Ising model on the tetragonal lattice of chains: how to share the energy among clusters

The infinite tetragonal lattice of chains consists of the integer points (x, y, z), with metric R² = 3x² + 3y² + z². Each site has a spin σ = ±1, and H = Σ J σᵢσⱼ − Σ h σᵢ, counting each pair once, with couplings labelled by symmetry class.

class | R² | example | pairs per site
1 | 1 | (0,0,0) to (0,0,1) | 1
2 | 3 | (0,0,0) to (1,0,0) | 2
3 | 4 | (0,0,0) to (1,0,1), Δz = ±1 | 4

Bound the ground-state energy per site, E₀, for (J₁, J₂, J₃, h) = (4, 1, 2, 19), (10, 3, 1, 28) and (10, 3, 1, 23).

With spatial averages M = ⟨σ⟩ and C = ⟨σᵢσⱼ⟩, the energy per site is E = J₁C₁ + 2J₂C₂ + 4J₃C₃ − hM. If a cluster's energy ε averages to E over its symmetry images, then E₀ ≥ min ε. Equal shares divide each coefficient by the number of such terms in the cluster. Optimized shares, from a linear program, move weight between terms that are congruent under the lattice's symmetries. Consistent marginals also allow differences of congruent products that are not in H, which average to zero too. Every bound is checked exactly on all states. The clusters need not be nested, and a site's letter also stands for its value.

sites | cluster | terms in M, C₁, C₂, C₃ | states up to symmetry
7 | a (0,0,−1), b (0,−1,0), c (−1,0,0), d (0,0,0), e (1,0,0), f (0,1,0), g (0,0,1) | 7, 2, 4, 8 | 36
8 | a (0,0,0), b (1,0,0), c (0,1,0), d (1,1,0), e (0,0,1), f (1,0,1), g (0,1,1), k (1,1,1) | 8, 4, 8, 8 | 34
10 | a (0,−1,0), b (−1,0,0), c (0,0,0), d (1,0,0), e (0,1,0), f (0,−1,1), g (−1,0,1), k (0,0,1), l (1,0,1), m (0,1,1) | 10, 5, 8, 8 | 123
12 | a (0,0,0), b (1,0,0), c (0,1,0), d (1,1,0), e (0,0,1), f (1,0,1), g (0,1,1), k (1,1,1), l (0,0,2), m (1,0,2), o (0,1,2), p (1,1,2) | 12, 8, 12, 16 | 378
13 | a (0,0,−1), b (0,−1,0), c (−1,0,0), d (0,0,0), e (1,0,0), f (0,1,0), g (0,0,1), k (0,−1,2), l (−1,0,2), m (0,0,2), o (1,0,2), p (0,1,2), r (0,0,3) | 13, 4, 8, 16 | 932

The 8-site cluster can be checked by hand. The table below lists its states up to symmetry, with their sums of the terms in M, C₁, C₂, C₃, and their energies.
For (4, 1, 2, 19), equal shares for (M, C₁, C₂, C₃) are (−19/8, 1, 1/4, 1), which gives ε₁ ≥ −10.
For (10, 3, 1, 28), equal shares are (−7/2, 5/2, 3/4, 1/2), which gives ε₂ ≥ −14.
For (10, 3, 1, 23), equal shares are (−23/8, 5/2, 3/4, 1/2), which gives ε₃ ≥ −12.

abcdefgk | sums of its terms | 8ε₁ | 4ε₂ | 8ε₃
++++++++ | 8, 4, 8, 8 | −40 | −32 | −24
+++++++− | 6, 2, 4, 4 | −58 | −44 | −58
++++++−− | 4, 0, 4, 0 | −68 | −44 | −68
+++++−−+ | 4, 0, 0, 0 | −76 | −56 | −92
+++++−−− | 2, −2, 4, −4 | −78 | −44 | −78
++++−−−− | 0, −4, 8, −8 | −80 | −32 | −64
+++−+++− | 4, 4, 0, 0 | −44 | −16 | −12
+++−++−+ | 4, 0, 0, 4 | −44 | −48 | −76
+++−++−− | 2, 2, 0, 0 | −22 | −8 | −6
+++−+−−+ | 2, −2, −4, 4 | −30 | −52 | −94
+++−+−−− | 0, 0, 0, 0 | 0 | 0 | 0
+++−−+++ | 4, 0, 0, 0 | −76 | −56 | −92
+++−−++− | 2, 2, −4, −4 | −62 | −28 | −46
+++−−+−+ | 2, −2, 0, 0 | −54 | −48 | −86
+++−−+−− | 0, 0, 0, −4 | −32 | −8 | −16
+++−−−−+ | 0, −4, 0, 0 | −32 | −40 | −80
+++−−−−− | −2, −2, 4, −4 | −2 | 12 | 14
++−−++−− | 0, 4, 0, 0 | 32 | 40 | 80
++−−+−+− | 0, 0, 0, 0 | 0 | 0 | 0
++−−+−−+ | 0, 0, −4, 0 | −8 | −12 | −24
++−−+−−− | −2, 2, 0, 0 | 54 | 48 | 86
++−−−−++ | 0, −4, 0, 0 | −32 | −40 | −80
++−−−−+− | −2, −2, 0, 0 | 22 | 8 | 6
++−−−−−− | −4, 0, 4, 0 | 84 | 68 | 116
+−−++−−+ | 0, 4, −8, −8 | −48 | 0 | 0
+−−++−−− | −2, 2, −4, −4 | 14 | 28 | 46
+−−+−++− | 0, −4, −8, 8 | 16 | −48 | −96
+−−+−+−− | −2, −2, −4, 4 | 46 | 4 | −2
+−−+−−−− | −4, 0, 0, 0 | 76 | 56 | 92
+−−−+−−− | −4, 4, 0, 0 | 108 | 96 | 172
+−−−−+−− | −4, 0, 0, 4 | 108 | 64 | 108
+−−−−−−+ | −4, 0, 0, 0 | 76 | 56 | 92
+−−−−−−− | −6, 2, 4, 4 | 170 | 124 | 218
−−−−−−−− | −8, 4, 8, 8 | 264 | 192 | 344

For (4, 1, 2, 19), take σ = −1 only where z ≡ 0 mod 2 (2-site cell). Its moments (M, C₁, C₂, C₃) are (0, −1, 1, −1), so E₀ ≤ −10. The table gives a lowest state of each cluster under equal shares, and its lower bounds. Gaps, in brackets, are relative to the ordering energy (a uniformly random configuration’s energy minus this one’s), 10. Consistent marginals gain nothing over optimized shares on these clusters. An entry “same” repeats the bound to its left.

sites | lowest state | equal | optimized
7 | −+++++− | −127/7 (81%) | −11 (10%)
8 | ++++−−−− | −10 | same
10 | ++−++++−++ | −87/5 (74%) | −10
12 | ++++−−−−++++ | −49/3 (63%) | −10
13 | −+++++−+++++− | −263/13 (102%) | −11 (10%)

So E₀ = −10. On 7 sites equal shares pick −+++++−, which, averaged over the cluster's symmetries, gives ⟨b⟩ = 1 but ⟨a⟩ = −1, although these are congruent.

For (10, 3, 1, 28), take σ = −1 only where 2x + 2y + z ≡ 0 mod 4 (4-site cell). Its moments are (1/2, 0, 0, 0), so E₀ ≤ −14. Gaps, in brackets, are relative to the ordering energy, 14. Consistent marginals gain nothing over optimized shares on these clusters.

sites | lowest state | equal | optimized
7 | +++−+++ | −32 (129%) | −16 (14%)
8 | +++++−−+ | −14 | same
10 | ++−++++−++ | −84/5 (20%) | −14
12 | ++++−−−−++++ | −52/3 (24%) | −14
13 | +++−+++++−+++ | −408/13 (124%) | −16 (14%)

So E₀ = −14. On 7 sites equal shares pick +++−+++, which gives ⟨d⟩ = −1 but ⟨a⟩ = 1.

For (10, 3, 1, 23), take σ = −1 only where x + y + z ≡ 0 mod 2 (2-site cell). Its moments are (0, −1, −1, 1), so E₀ ≤ −12. Gaps, in brackets, are relative to the ordering energy, 12. Consistent marginals gain nothing over optimized shares on these clusters.

sites | lowest state | equal | optimized
7 | +++−+++ | −199/7 (137%) | −43/3 (19%)
8 | +−−+−++− | −12 | same
10 | ++−++++−++ | −69/5 (15%) | −12
12 | ++++−−−−++++ | −47/3 (31%) | −12
13 | +++−+++++−+++ | −363/13 (133%) | −43/3 (19%)

So E₀ = −12.

The linear programs for the two largest clusters took 0.1 s on 12 sites and 0.4 s on 13 sites.